Sums of squares for a spin-½ chain with XYY, YYX, ZXZ, XZ and ZX terms

Each site n ∈ ℤ has a spin ½, with Pauli matrices Xₙ, Yₙ, Zₙ, and

H = Σₙ [−XₙYₙ₊₁Yₙ₊₂ − YₙYₙ₊₁Xₙ₊₂ − ZₙXₙ₊₁Zₙ₊₂ + XₙZₙ₊₁ + ZₙXₙ₊₁].

Bound the ground-state energy per site, e, by writing H as a constant plus squares.

Bounds are rounded outwards (lower ones down, upper ones up), but values after ≈ are rounded to the nearest. Gaps come from the printed numbers.

Term by term, e ≥ −5. Anticommuting terms do better, with a term shared among its translates where that helps: (−0.5X₁Y₂Y₃ + X₁Z₂ − 0.5X₂Y₃Y₄)² = 1.5 and (−0.5Y₁Y₂X₃ + Z₂X₃ − 0.5Y₃Y₄X₅ − Z₃X₄Z₅)² = 2.5, so e ≥ −√1.5 − √2.5 ≥ −2.806.

A square A†A has a nonnegative mean, and a Pauli string's lies in [−1, 1]. Write ≃ for equality once summed over translates.
A = 8 + 5Z₂X₃ + Z₃X₄ − 3Y₁Y₂X₃ − 3Y₃Y₄X₅ − 3Z₃X₄Z₅ has A†A = 117 − 6Z₅ + 80Z₂X₃ + 16Z₃X₄ − 48Y₁Y₂X₃ − 6X₃Z₄X₅ − 48Y₃Y₄X₅ − 48Z₃X₄Z₅ ≃ 117 − 6Z₁ + 96Z₁X₂ − 6X₁Z₂X₃ − 96Y₁Y₂X₃ − 48Z₁X₂Z₃.
B = 8 + X₂Z₃ + 5X₃Z₄ − 3X₁Y₂Y₃ − 3Z₁X₂Z₃ − 3X₃Y₄Y₅ has B†B = 117 − 6Z₁ + 16X₂Z₃ + 80X₃Z₄ − 48X₁Y₂Y₃ − 6X₁Z₂X₃ − 48Z₁X₂Z₃ − 48X₃Y₄Y₅ ≃ 117 − 6Z₁ + 96X₁Z₂ − 96X₁Y₂Y₃ − 6X₁Z₂X₃ − 48Z₁X₂Z₃.
C = 3X₂Z₃ + 2X₁Y₂Y₃ + 2Z₁X₂Z₃ has C†C = 17 + 12Z₁ + 12X₁Z₂X₃.
The summand of H is then ≃ (1/96) A†A + (1/96) B†B + (1/96) C†C − 251/96, so e ≥ −251/96 ≈ −2.6146.

Matrix-product states of bond dimension χ give e ≤ −2.350 (χ = 2), −2.375 (χ = 4) and −2.378 (χ = 8 to 32). From its unrounded means, the best has ⟨A†A⟩ = 9.2, ⟨B†B⟩ = 9.2 and ⟨C†C⟩ = 4.3. With their weights these contribute 0.096 + 0.096 + 0.045 = 0.237, which up to rounding is its excess over −251/96. The best product state found has −1.500, which puts the correlation energy at about 0.878. Gaps to −2.378 below are fractions of that.

A semidefinite program finds the best squares built from all strings, of limited length, in a window of sites, with leftover terms of H bounded by their size:

most factors | most sites spanned | window | strings | e ≥ | gap | time
1 | 1 | 4 | 13 | −5 | 299% | 0.01 s
1 | 1 | 12 | 37 | −5 | 299% | 0.02 s
2 | 2 | 4 | 40 | −2.723 | 39% | 0.02 s
2 | 2 | 10 | 112 | −2.583 | 23% | 0.3 s
2 | 3 | 6 | 100 | −2.437 | 6.7% | 0.2 s
3 | 3 | 4 | 112 | −2.575 | 22% | 0.1 s
3 | 3 | 6 | 208 | −2.407 | 3.3% | 2 s
2 | 3 | 10 | 184 | −2.417 | 4.4% | 2 s

So −2.407 ≤ e ≤ −2.378. The lower bound comes from the row (3, 3, 6), by a separate certificate that is not printed. The row (2, 3, 6) falls from −2.437 to −2.454 when the squares may not use Xₙ anywhere, −2.453 without Yₙ, −2.453 without Zₙ, −2.451 without YₙXₙ₊₁, −2.451 without XₙYₙ₊₁, −2.448 without XₙZₙ₊₁, −2.448 without ZₙXₙ₊₁ and −2.446 without YₙZₙ₊₁. Other strings, which it uses no more than these, were not tested.

uncertified mean | best row's optimum | trial state
XₙYₙ₊₁Yₙ₊₂ | 0.359 | 0.348
YₙYₙ₊₁Xₙ₊₂ | 0.359 | 0.348
ZₙXₙ₊₁Zₙ₊₂ | 0.486 | 0.481
XₙZₙ₊₁ | −0.601 | −0.601
ZₙXₙ₊₁ | −0.601 | −0.601
Zₙ | −0.444 | −0.476
XₙZₙ₊₁Xₙ₊₂ | −0.584 | −0.579